Moment hierarchy for a compass–Heisenberg-type model on an eight-coordinated trigonal net, K = (1, 1), J = 1

Spins 1/2 with Pauli matrices σ = (X, Y, Z) sit on an infinite eight-coordinated trigonal net. Its 3D cell has three sites (A1 to A3), and A2(−1,1,0) is A2 shifted by (−1,1,0) cells. Each cell's twelve bonds form two symmetry classes:
class 1, K₁ = 1: x-bonds A1–A2(−1,1,0), A1–A3(0,1,−1), A2–A3(1,0,−1); y-bonds A1–A2, A1–A3, A2–A3 (making sheets)
class 2, K₂ = 1: z-bonds A1–A1(1,0,0), A1–A1(0,0,1), A2–A2(0,1,0), A2–A2(0,0,1), A3–A3(1,0,0), A3–A3(0,1,0) (making sheets)
H = Σ K σᵞᵢσᵞⱼ + J Σ σᵢ·σⱼ counts each bond once, with J = 1. Here γ is the bond's own axis. Bound the ground-state energy per site, e.

Bounds and proved ranges are rounded outwards (lower ends down, upper ends up). Gaps and percentages come from the printed numbers.

Let k₁, k₂ be the means of ⟨σᵞσᵞ⟩ over each class and c₁, c₂ those of ⟨σ·σ⟩ over each class. Then e = 2k₁ + 2k₂ + 2c₁ + 2c₂. A symmetry that permutes the bonds' axes permutes X, Y and Z with them, by a rotation that includes time reversal if the permutation is odd. One bond is diagonal in Bell states, with levels −4, 0, 2, 2. Term by term, e ≥ −4 × 4 = −16.0000.

Any state bounds e from above. These repeat a unit along the given cell vectors, perhaps with commuting or disjoint gates on top, so that interval arithmetic can evaluate them on the infinite lattice.
optimized unit | repeated by | e ≤
six unentangled spins | (1,−1,0) (0,1,1) (0,1,−1) | −4.6666
six spins with 24 commuting gates exp(−iθSᶻSᶻ), one a bond, in local axes | (1,−1,0) (0,1,1) (0,1,−1) | −5.2359
one 12-site cluster | (1,0,1) (1,0,−1) (0,2,0) | −4.9446
one 12-site cluster joined by three 4-site gates | (1,1,−2) (1,−1,0) (0,1,1) | −5.0864

The matrix ⟨P†Q⟩ over any list of operators is positive semidefinite in every state. A ground state averaged over symmetries keeps its energy, so entries can be equated under translations and 12 point operations, and many vanish or coincide by spin symmetries and time reversal. Optimizing over the remaining entries, or moments, is a semidefinite program, whose dual certificate is verified in interval arithmetic. The list is centred on A1, with 1 included, and reach is the sum of an operator's sites' distances from the centre, in bonds. For example, with A1, A2(−1,1,0), A2, A1(1,0,0) as sites 0 to 3, the matrix's real part includes
P \ Q | X₀ | X₁ | X₂ | iZ₀Y₂ | iZ₀Y₃
X₀ | 1 | k₁ | ⟨X₀X₂⟩ | k₁ | ⟨Y₀Y₃⟩
X₁ | k₁ | 1 | ⟨X₁X₂⟩ | 0 | 0
X₂ | ⟨X₀X₂⟩ | ⟨X₁X₂⟩ | 1 | −⟨Z₀Z₂⟩ | 0
iZ₀Y₂ | k₁ | 0 | −⟨Z₀Z₂⟩ | 1 | ⟨Y₂Y₃⟩
iZ₀Y₃ | ⟨Y₀Y₃⟩ | 0 | 0 | ⟨Y₂Y₃⟩ | 1

rung | operators added (how many) | moments | e ≥ | relative gap to −5.2359 | uncertified k₁, k₂, c₁, c₂ | seconds
1 | X, Y, Z to reach 1 (27); H's own bond strings to reach 1 (24) | 23 | −6.5890 | 26% | −0.25, −0.70, −0.90, −1.44 | <0.1
2 | X, Y, Z to reach 3 (399); H's own bond strings to reach 2 (30) | 458 | −6.5349 | 25% | −0.27, −0.64, −0.86, −1.50 | 0.6
3 | other Pauli strings on bonds to reach 2 (60) | 498 | −5.6738 | 8.4% | −0.19, −0.69, −0.69, −1.27 | 0.8
4 | other Pauli strings on bonds to reach 4 (552) | 3695 | −5.5842 | 6.7% | −0.17, −0.71, −0.66, −1.24 | 18

Starting from rung 3's −5.6738, each group of operators is either dropped or extended by one shell, and the extensions' gains were used to choose rung 4:
operators | e ≥ if dropped | next reach (how many) | moments | e ≥ if extended
X, Y, Z | −6.5351 | not run | – | –
H's own bond strings | −5.7524 | 3 (186) | 2210 | −5.6738
other Pauli strings on bonds | −6.5349 | 3 (372) | 2718 | −5.5853
Dropping X, Y, Z costs most, 0.8613 or 197% of that rung's gap. Of the extensions that were run, that of other Pauli strings on bonds gains most, 0.0885 or 20% of that rung's gap.

Rung 4 raises the −16.0000 found by hand to −5.5842, with a separate certificate that isn't printed. So −5.5842 ≤ e ≤ −5.2359, which is 0.5693 to 0.9176 below the unentangled state's −4.6666. Minimizing and maximizing a mean under rung 3 and e ≤ −5.2359 bounds it too.
symmetry-averaged mean | rung 4, uncertified | best trial state | proved range
k₁ | −0.174 | −0.100 | −0.302 to −0.016
k₂ | −0.713 | −0.894 | −0.964 to −0.331
c₁ | −0.661 | −0.484 | not run
c₂ | −1.244 | −1.140 | −1.422 to −0.893

At other values of J, rung 3 and a state with commuting gates, its repeating unit and angles chosen afresh for each row, give these bounds, beside the rung's uncertified means:
J | e ≥ | e ≤ | relative gap | k₁ | k₂ | c₁ | c₂
0.25 | −2.9061 | −2.8495 | 2.0% | −0.13 | −0.91 | −0.55 | −1.10
0.5 | −3.7714 | −3.6291 | 3.9% | −0.15 | −0.83 | −0.60 | −1.20
0.75 | −4.7031 | −4.4274 | 6.2% | −0.17 | −0.74 | −0.66 | −1.25
1.25 | −6.6573 | −6.0505 | 10% | −0.19 | −0.67 | −0.70 | −1.27
1.5 | −7.6459 | −6.8690 | 11% | −0.19 | −0.66 | −0.71 | −1.27
2 | −9.6300 | −8.5596 | 13% | −0.19 | −0.65 | −0.72 | −1.27